Temple's inequality for the five-state quantum Potts model on two triangles that share a side

The bonds ⟨ij⟩ are 1–2, 1–3, 2–3, 2–4, 3–4. Each site has one of five colours. A bond with equal colours has energy J, and each change of one site's colour has amplitude −h. Enclose the lowest eigenvalue E₀ for
  (a) J = −1 on 2–3 and −3 elsewhere; h = 1 on sites 1, 4 and 3 elsewhere
  (b) J = −3 on 2–3 and 4 elsewhere; h = 2

Bounds on energies and overlaps are rounded outwards (lower ones down, upper ones up). Percentages come from the rounded numbers as printed.

(a) No off-diagonal element is positive, so by Perron–Frobenius some ground state is nonnegative and has every symmetry. Up to the site permutations (1 4) and (2 3), and renaming the colours, the amplitudes (with their weights) are ψ₁ on AAAA (5), ψ₂ on AAAB (40), ψ₃ on AABA (40), ψ₄ on AABB (40), ψ₅ on AABC (240), ψ₆ on ABBA (20), ψ₇ on ABBC (60), ψ₈ on ABCA (60), ψ₉ on ABCD (120). The weight w counts the configurations that share an amplitude. H is symmetric for the squared norm Σ wψ², and ⟨H⟩ = Σ wψ(Hψ)/Σ wψ². On the amplitudes, H acts as
  (Hψ)₁ = −13ψ₁ − 8ψ₂ − 24ψ₃
  (Hψ)₂ = −ψ₁ − 10ψ₂ − 6ψ₄ − 18ψ₅ − ψ₆ − 3ψ₇
  (Hψ)₃ = −3ψ₁ − 15ψ₃ − 2ψ₄ − 6ψ₅ − 3ψ₆ − 9ψ₈
  (Hψ)₄ = −6ψ₂ − 2ψ₃ − 6ψ₄ − 24ψ₅
  (Hψ)₅ = −3ψ₂ − ψ₃ − 4ψ₄ − 15ψ₅ − 3ψ₇ − ψ₈ − 8ψ₉
  (Hψ)₆ = −2ψ₂ − 6ψ₃ − ψ₆ − 6ψ₇ − 18ψ₈
  (Hψ)₇ = −2ψ₂ − 12ψ₅ − 2ψ₆ − 5ψ₇ − 12ψ₉
  (Hψ)₈ = −6ψ₃ − 4ψ₅ − 6ψ₆ − 12ψ₈ − 4ψ₉
  (Hψ)₉ = −16ψ₅ − 6ψ₇ − 2ψ₈ − 8ψ₉

Delete row and column 5. What is left maps (5, 1, 3, 1, 2, 1, 2, 1) to (−145, −26, −86, −18, −64, −23, −58, −18), so none of its levels is below the smallest entry-by-entry ratio of the second vector to the first (Barta). By interlacing, the second level of these equations is at least β = −32. Then ⟨(H − E₀)(H − β)⟩ ≥ 0 gives E₀ ≥ ⟨H⟩ − σ²/(β − ⟨H⟩), for a state of variance σ² with ⟨H⟩ < β (Temple), while E₀ ≤ ⟨H⟩.

ψ = (4, 3, 3, 3, 2, 2, 2, 2, 2) has Hψ = (−148, −96, −99, −90, −78, −74, −68, −70, −64), and
  ⟨ψ|ψ⟩ = 80 + 360 + 360 + 360 + 960 + 80 + 240 + 240 + 480 = 3160
  ⟨ψ|Hψ⟩ = −2960 − 11520 − 11880 − 10800 − 37440 − 2960 − 8160 − 8400 − 15360 = −109480
  ⟨Hψ|Hψ⟩ = 109520 + 368640 + 392040 + 324000 + 1460160 + 109520 + 277440 + 294000 + 491520 = 3826840
So ⟨H⟩ = −109480/3160 = −2737/79 ≤ −34.6455 and σ² = 3826840/3160 − (109480/3160)² ≈ 10.7098. In terms of the three sums, Temple's bound is (β⟨ψ|Hψ⟩ − ⟨Hψ|Hψ⟩)/(β⟨ψ|ψ⟩ − ⟨ψ|Hψ⟩), so E₀ ≥ [−32·(−109480) − 3826840]/[−32·3160 + 109480] = −8087/209 ≥ −38.6938.

ψ = (16, 11, 11, 10, 9, 8, 8, 8, 8) has Hψ = (−560, −380, −383, −364, −315, −288, −282, −278, −272), and
  ⟨ψ|ψ⟩ = 1280 + 4840 + 4840 + 4000 + 19440 + 1280 + 3840 + 3840 + 7680 = 51040
  ⟨ψ|Hψ⟩ = −44800 − 167200 − 168520 − 145600 − 680400 − 46080 − 135360 − 133440 − 261120 = −1782520
  ⟨Hψ|Hψ⟩ = 1568000 + 5776000 + 5867560 + 5299840 + 23814000 + 1658880 + 4771440 + 4637040 + 8878080 = 62270840
So ⟨H⟩ = −1782520/51040 ≤ −34.9239 and σ² = 62270840/51040 − (1782520/51040)² ≈ 0.3555. Then E₀ ≥ [−32·(−1782520) − 62270840]/[−32·51040 + 1782520] ≥ −35.0456. This state's squared overlap with the ground state is at least (β − ⟨H⟩)/(β − E₀) (Eckart), and so by the lower bound at least 0.960.

Hence −35.0456 ≤ E₀ ≤ −34.9239, a gap of 0.56% of the trial energy's depth below the best unsymmetrized configuration (at −13). Numerically (uncertified) E₀ ≈ −34.9356, so the lower bound has 90% of the slack.

(b) Now
  (Hψ)₁ = 13ψ₁ − 16ψ₂ − 16ψ₃
  (Hψ)₂ = −2ψ₁ − ψ₂ − 4ψ₄ − 12ψ₅ − 2ψ₆ − 6ψ₇
  (Hψ)₃ = −2ψ₁ + 2ψ₃ − 4ψ₄ − 12ψ₅ − 2ψ₆ − 6ψ₈
  (Hψ)₄ = −4ψ₂ − 4ψ₃ + 8ψ₄ − 24ψ₅
  (Hψ)₅ = −2ψ₂ − 2ψ₃ − 4ψ₄ − 8ψ₅ − 2ψ₇ − 2ψ₈ − 8ψ₉
  (Hψ)₆ = −4ψ₂ − 4ψ₃ − 3ψ₆ − 12ψ₇ − 12ψ₈
  (Hψ)₇ = −4ψ₂ − 8ψ₅ − 4ψ₆ − 11ψ₇ − 8ψ₉
  (Hψ)₈ = −4ψ₃ − 8ψ₅ − 4ψ₆ − 8ψ₈ − 8ψ₉
  (Hψ)₉ = −16ψ₅ − 4ψ₇ − 4ψ₈ − 8ψ₉

Delete row and column 5. What is left maps (2, 2, 2, 1, 5, 4, 3, 2) to (−38, −44, −32, −8, −115, −88, −68, −44), so β = −23.

ψ = (2, 3, 2, 2, 3, 4, 4, 3, 3) has Hψ = (−54, −83, −70, −76, −80, −116, −120, −96, −100), and
  ⟨ψ|ψ⟩ = 20 + 360 + 160 + 160 + 2160 + 320 + 960 + 540 + 1080 = 5760
  ⟨ψ|Hψ⟩ = −540 − 9960 − 5600 − 6080 − 57600 − 9280 − 28800 − 17280 − 36000 = −171140
  ⟨Hψ|Hψ⟩ = 14580 + 275560 + 196000 + 231040 + 1536000 + 269120 + 864000 + 552960 + 1200000 = 5139260
So ⟨H⟩ = −171140/5760 = −8557/288 ≤ −29.7118 and σ² = 5139260/5760 − (171140/5760)² ≈ 9.4412. Then E₀ ≥ [−23·(−171140) − 5139260]/[−23·5760 + 171140] ≥ −31.1185.

ψ = (7, 11, 9, 9, 11, 16, 16, 13, 13) has Hψ = (−229, −321, −274, −272, −326, −476, −476, −396, −396), and
  ⟨ψ|ψ⟩ = 245 + 4840 + 3240 + 3240 + 29040 + 5120 + 15360 + 10140 + 20280 = 91505
  ⟨ψ|Hψ⟩ = −8015 − 141240 − 98640 − 97920 − 860640 − 152320 − 456960 − 308880 − 617760 = −2742375
  ⟨Hψ|Hψ⟩ = 262205 + 4121640 + 3003040 + 2959360 + 25506240 + 4531520 + 13594560 + 9408960 + 18817920 = 82205445
So ⟨H⟩ = −2742375/91505 ≤ −29.9696 and σ² = 82205445/91505 − (2742375/91505)² ≈ 0.1897. Then E₀ ≥ [−23·(−2742375) − 82205445]/[−23·91505 + 2742375] ≥ −29.9969. This state's squared overlap with the ground state is at least 0.996.

Hence −29.9969 ≤ E₀ ≤ −29.9696, a gap of 0.10% of the trial energy's depth below the best unsymmetrized configuration (at −3). Numerically E₀ ≈ −29.9768, so the lower bound has 74% of the slack.